Anticommuting sets for the XY model in a field on two triangles that share a side

Each site has a spin ½ with Pauli matrices X, Y, Z, and a string is a product of these. Enclose the lowest eigenvalue E₀ of
  (a) H = −2X₁X₂ − 2X₁X₃ − 3X₂X₃ − 2X₂X₄ − 2X₃X₄ − 4Y₁Y₂ − 4Y₁Y₃ − 3Y₂Y₃ − 4Y₂Y₄ − 4Y₃Y₄ − 5X₁ − 5X₂ − 5X₃ − 5X₄
  (b) H = −2X₁X₂ + X₁X₃ + 2X₂X₃ + X₂X₄ + X₃X₄ − 2Y₁Y₂ − 2Y₁Y₃ − 3Y₂Y₃ + 2Y₂Y₄ − 2Y₃Y₄ − 5Z₁ − Z₂ − 2Z₃ − Z₄

Bounds are rounded outwards (lower ones down, upper ones up). Percentages come from the rounded numbers as printed.

(a) Giving each term its own lowest eigenvalue, E₀ ≥ −50. These terms anticommute:
  X₁X₂ with Y₁Y₃, Y₂Y₃, Y₂Y₄
  X₁X₃ with Y₁Y₂, Y₂Y₃, Y₃Y₄
  X₂X₃ with Y₁Y₂, Y₁Y₃, Y₂Y₄, Y₃Y₄
  X₂X₄ with Y₁Y₂, Y₂Y₃, Y₃Y₄
  X₃X₄ with Y₁Y₃, Y₂Y₃, Y₂Y₄
  Y₁Y₂ with X₁, X₂
  Y₁Y₃ with X₁, X₃
  Y₂Y₃ with X₂, X₃
  Y₂Y₄ with X₂, X₄
  Y₃Y₄ with X₃, X₄
A sum Σ aP of mutually anticommuting strings squares to Σ a², so it is at least −√(Σ a²). Splitting the terms into such groups,
  −5X₁ − 4Y₁Y₂ ≥ −√(25 + 16) = −√41
  −5X₂ − 3Y₂Y₃ ≥ −√(25 + 9) = −√34
  −5X₃ − 4Y₁Y₃ ≥ −√(25 + 16) = −√41
  −3X₂X₃ − 4Y₂Y₄ ≥ −√(9 + 16) = −5
  −5X₄ − 4Y₃Y₄ ≥ −√(25 + 16) = −√41
  −2X₁X₂ − 2X₁X₃ − 2X₂X₄ − 2X₃X₄ ≥ −8 (term by term)
and E₀ ≥ −13 − √34 − 3√41 ≥ −38.0404.

Putting a = ⟨P⟩ gives Σ⟨P⟩² ≤ 1 on any such set. These inequalities can be added with weights, even where the sets overlap. The weighted sets
  5 × {Y₁Y₂, X₁}
  2 × {Y₁Y₂, X₂}
  3 × {X₂X₃, Y₁Y₃}
  4 × {Y₁Y₃, X₃}
  3 × {Y₂Y₃, X₂}
  1 × {Y₂Y₃, X₃}
  2 × {X₁X₂, Y₂Y₄}
  2 × {X₃X₄, Y₂Y₄}
  3 × {Y₂Y₄, X₄}
  2 × {X₁X₃, Y₃Y₄}
  2 × {X₂X₄, Y₃Y₄}
  2 × {Y₃Y₄, X₄}
add up to 2⟨X₁X₂⟩² + 2⟨X₁X₃⟩² + 3⟨X₂X₃⟩² + 2⟨X₂X₄⟩² + 2⟨X₃X₄⟩² + 7⟨Y₁Y₂⟩² + 7⟨Y₁Y₃⟩² + 4⟨Y₂Y₃⟩² + 7⟨Y₂Y₄⟩² + 6⟨Y₃Y₄⟩² + 5⟨X₁⟩² + 5⟨X₂⟩² + 5⟨X₃⟩² + 5⟨X₄⟩² ≤ 31. By Cauchy–Schwarz, with each squared coupling divided by its coefficient in that sum,
  ⟨H⟩² ≤ 31·(4/2 + 4/2 + 9/3 + 4/2 + 4/2 + 16/7 + 16/7 + 9/4 + 16/7 + 16/6 + 25/5 + 25/5 + 25/5 + 25/5) = 111383/84,
so E₀ ≥ −36.4142.

For an upper bound, start from the state with X₁ = X₂ = X₃ = X₄ = 1. With c = cos θ and s = sin θ, U = exp(iθG/2) has U†PU = cP + i·sPG if P anticommutes with G. Apply U in turn for
  G = Z₂Y₄, c₁ = 40/41, s₁ = −9/41
  G = Z₃Y₄, c₂ = 24/25, s₂ = −7/25
  G = Z₁Y₃, c₃ = 40/41, s₃ = −9/41
  G = Y₁Z₂, c₄ = 24/25, s₄ = −7/25
Only products of the fixed strings have nonzero means in the starting state, so ⟨X₁X₂⟩ = ⟨X₃X₄⟩ = c₁c₃ = 1600/1681, ⟨X₁X₃⟩ = ⟨X₂X₄⟩ = c₂c₄ = 576/625, ⟨X₂X₃⟩ = c₁c₂c₃c₄ = 36864/42025, ⟨Y₁Y₂⟩ = −s₁s₂s₃c₄ − c₁s₄ = 300608/1050625, ⟨Y₁Y₃⟩ = −s₃ = 9/41, ⟨Y₂Y₃⟩ = s₁s₂c₄ + c₁s₃s₄ = 124992/1050625, ⟨Y₂Y₄⟩ = −s₁c₄ − c₁s₂s₃s₄ = 47808/210125, ⟨Y₃Y₄⟩ = −s₂ = 7/25, ⟨X₁⟩ = c₃c₄ = 192/205, ⟨X₂⟩ = c₁c₄ − s₁s₂s₃s₄ = 980031/1050625, ⟨X₃⟩ = c₂c₃ = 192/205, ⟨X₄⟩ = c₁c₂ = 192/205. This gives ⟨H⟩ = −2·(1600/1681) − 2·(576/625) − 3·(36864/42025) − 2·(576/625) − 2·(1600/1681) − 4·(300608/1050625) − 4·(9/41) − 3·(124992/1050625) − 4·(47808/210125) − 4·(7/25) − 5·(192/205) − 5·(980031/1050625) − 5·(192/205) − 5·(192/205) ≤ −33.2475.

Hence −36.4142 ≤ E₀ ≤ −33.2475, a gap of 9.5% of the trial energy's depth below the spectrum's mean (at 0). Numerically (uncertified) E₀ ≈ −33.8135, so the lower bound has 82% of the slack. In the numerical ground state the sets have Σ⟨P⟩² ≈ 0.93, 0.89, 0.82, 0.89, 0.88, 0.88, 0.88, 0.88, 0.93, 0.88, 0.88, 0.93. Equality in the bound would need, among other things, ⟨Y₃Y₄⟩ ≈ 0.57, ⟨Y₂Y₃⟩ ≈ 0.64 and ⟨Y₁Y₂⟩ ≈ 0.49, where that state has 0.34, 0.34 and 0.34.

(b) Term by term, E₀ ≥ −27. These terms anticommute:
  X₁X₂ with Y₁Y₃, Y₂Y₃, Y₂Y₄, Z₁, Z₂
  X₁X₃ with Y₁Y₂, Y₂Y₃, Y₃Y₄, Z₁, Z₃
  X₂X₃ with Y₁Y₂, Y₁Y₃, Y₂Y₄, Y₃Y₄, Z₂, Z₃
  X₂X₄ with Y₁Y₂, Y₂Y₃, Y₃Y₄, Z₂, Z₄
  X₃X₄ with Y₁Y₃, Y₂Y₃, Y₂Y₄, Z₃, Z₄
  Y₁Y₂ with Z₁, Z₂
  Y₁Y₃ with Z₁, Z₃
  Y₂Y₃ with Z₂, Z₃
  Y₂Y₄ with Z₂, Z₄
  Y₃Y₄ with Z₃, Z₄
Grouping the terms,
  −5Z₁ − 2X₁X₂ − 2Y₁Y₃ ≥ −√(25 + 4 + 4) = −√33
  −Z₂ − 2Y₁Y₂ + 2X₂X₃ ≥ −√(1 + 4 + 4) = −3
  X₁X₃ − 2Z₃ − 3Y₂Y₃ ≥ −√(1 + 4 + 9) = −√14
  X₂X₄ − Z₄ − 2Y₃Y₄ ≥ −√(1 + 1 + 4) = −√6
  X₃X₄ + 2Y₂Y₄ ≥ −√(1 + 4) = −√5
and E₀ ≥ −3 − √5 − √6 − √14 − √33 ≥ −17.1718.

The weighted sets
  6 × {X₁X₃, Y₁Y₂, Z₁}
  8 × {X₁X₂, Y₁Y₃, Z₁}
  1 × {X₁X₂, Y₂Y₃, Z₂}
  4 × {X₂X₄, Y₂Y₃, Z₂}
  2 × {X₃X₄, Y₂Y₃, Z₃}
  1 × {X₂X₃, Y₂Y₄, Z₂}
  4 × {X₃X₄, Y₂Y₄, Z₄}
  6 × {X₂X₃, Y₃Y₄, Z₃}
add up to 9⟨X₁X₂⟩² + 6⟨X₁X₃⟩² + 7⟨X₂X₃⟩² + 4⟨X₂X₄⟩² + 6⟨X₃X₄⟩² + 6⟨Y₁Y₂⟩² + 8⟨Y₁Y₃⟩² + 7⟨Y₂Y₃⟩² + 5⟨Y₂Y₄⟩² + 6⟨Y₃Y₄⟩² + 14⟨Z₁⟩² + 6⟨Z₂⟩² + 8⟨Z₃⟩² + 4⟨Z₄⟩² ≤ 32. By Cauchy–Schwarz,
  ⟨H⟩² ≤ 32·(4/9 + 1/6 + 4/7 + 1/4 + 1/6 + 4/6 + 4/8 + 9/7 + 4/5 + 4/6 + 25/14 + 1/6 + 4/8 + 1/4) = 82864/315,
so E₀ ≥ −16.2192.

For an upper bound, take these blocks side by side (unnormalized, with Z = 1 on ↑):
  3|↑↑↑⟩ − 2|↑↓↓⟩ − |↓↑↓⟩ on sites 1, 2 and 3, with ⟨Z₁⟩ = ⟨Y₂Y₃⟩ = 6/7, ⟨X₂⟩ = ⟨Y₂⟩ = ⟨X₃⟩ = ⟨Y₃⟩ = 0, ⟨Z₂⟩ = ⟨Y₁Y₃⟩ = 3/7, ⟨Z₃⟩ = ⟨X₁X₂⟩ = ⟨Y₁Y₂⟩ = 2/7, ⟨X₁X₃⟩ = −3/7, ⟨X₂X₃⟩ = −6/7
  |↑⟩ on site 4, with ⟨X₄⟩ = ⟨Y₄⟩ = 0, ⟨Z₄⟩ = 1
A term's mean is the product of its parts' means in the blocks. This gives ⟨H⟩ = −2·(2/7) − 3/7 + 2·(−6/7) − 2·(2/7) − 2·(3/7) − 3·(6/7) − 5·(6/7) − 3/7 − 2·(2/7) − 1 = −13.

Hence −16.2192 ≤ E₀ ≤ −13, a gap of 25% of the trial energy's depth below the spectrum's mean (at 0). Numerically E₀ ≈ −13.1590, so the lower bound has 95% of the slack. In the ground state the sets have Σ⟨P⟩² ≈ 1.00, 1.00, 0.98, 0.97, 0.86, 0.90, 1.00, 0.79. Equality in the bound would need, among other things, ⟨Y₂Y₄⟩ ≈ −0.79, ⟨Y₃Y₄⟩ ≈ 0.66 and ⟨Y₁Y₂⟩ ≈ 0.66, where that state has 0.04, 0.14 and 0.30.